Local energies of the XZ chain in a field

Each site n ∈ ℤ has a spin ½, with Pauli matrices Xₙ, Yₙ, Zₙ, and

H = Σₙ [−XₙXₙ₊₁ + 0.5 ZₙZₙ₊₁ − 2 Zₙ].

Bound the ground-state energy per site, e, by Barta's inequality with Jastrow functions.

Bounds are rounded outwards (lower ones down, upper ones and ⟨H⟩ up). Gaps come from the printed bounds.

No off-diagonal element in the z basis is positive. The ground state is then nonnegative, so for any ψ > 0, e is an average of the local energy Hψ/ψ per site over configurations, and at least its minimum.

For ψ = 1 the local energy is −2.5 on the repeated pattern ↑, 1.5 on ↓, −1.5 on ↑↓, −11/6 on ↑↑↓ and −2 on ↑↑↑↓, and a search of all patterns finds nothing lower than −2.5.

For ψ = Πₙ u^((1/2) Zₙ), lowering Zₙ and lowering Zₙ₊₁ multiplies ψ by u⁻²; lowering Zₙ and raising Zₙ₊₁, by 1.

pattern | local energy | at u = 2
↑ | −1.5 − u⁻² | −1.7500
↓ | 2.5 − u² | −1.5000
↑↓ | −1.5 | −1.5000
↑↑↓ | −1.5 − (1/3)u⁻² | −1.5833
↑↑↑↓ | −1.5 − 0.5u⁻² | −1.6250

Each piece of the local energy depends on at most two consecutive spins, so a configuration is a path through overlapping words, and the lowest is a cycle. The table shows a few, including the lowest from a search of them all, the pattern ↑, so e ≥ −1.75. In units of 1/4, the pieces that depend on a word's last spin and on none later add up to −7 on ↑↑, 2 on ↑↓, −14 on ↓↑, −6 on ↓↓. With V equal to 0 on ↑, −7 on ↓, adding V(word without its first spin) − V(word without its last) brings each to −7 or more.

A matrix-product state of bond dimension 32 gives e ≤ −1.6844. Each row below optimizes one factor for every product of z components of its type. The factors printed above were simplified, so a row of the same type can do better. A gap is the distance to −1.6844 as a fraction of |e| ≈ 1.6844.

products | factors | e ≥ | gap | some lowest patterns | ⟨H⟩ in ψ | time
one site | 1 | −1.737 | 3.1% | ↑, ↓ | −1.663 | 0.01 s
pairs, distance ≤ 1 | 2 | −1.716 | 1.9% | ↑, ↑↓, ↑↓↓ | −1.669 | 0.01 s
pairs, distance ≤ 2 | 3 | −1.709 | 1.5% | ↑, ↑↓↓, ↑↑↓↓ | −1.670 | 0.01 s
pairs, distance ≤ 3 | 4 | −1.707 | 1.3% | ↑, ↑↓, ↑↑↓↓ | −1.670 | 0.02 s
pairs, distance ≤ 4 | 5 | −1.707 | 1.3% | ↑, ↑↓, ↑↑↓↓ | −1.669 | 0.02 s
pairs, distance ≤ 5 | 6 | −1.707 | 1.3% | ↑, ↑↑↓↓, ↑↑↑↑↑↓↓ | −1.668 | 0.09 s
pairs, distance ≤ 6 | 7 | −1.707 | 1.3% | ↑, ↑↑↑↑↑↓↓, ↑↓↑↓↑↓↓ | not computed | 0.2 s
degree ≤ 4, distance ≤ 4 | 15 | −1.6934 | 0.53% | ↑, ↑↓, ↑↑↓ | −1.6768 | 0.1 s
degree ≤ 4, distance ≤ 5 | 26 | −1.6921 | 0.46% | ↑, ↑↑↓, ↑↓↓ | −1.6771 | 0.3 s

So local energies and that state give −1.6921 ≤ e ≤ −1.6844. The lower bound comes from the optimized factors of the row “degree ≤ 4, distance ≤ 5”, by a separate certificate that is not printed. For comparison, locally translation-invariant density matrices on seven spins give e ≥ −1.6905 (0.6 s), a gap of 0.0061, which is 1.3 times narrower than the 0.0077 of local energies. Altogether, with those density matrices, −1.6905 ≤ e ≤ −1.6844.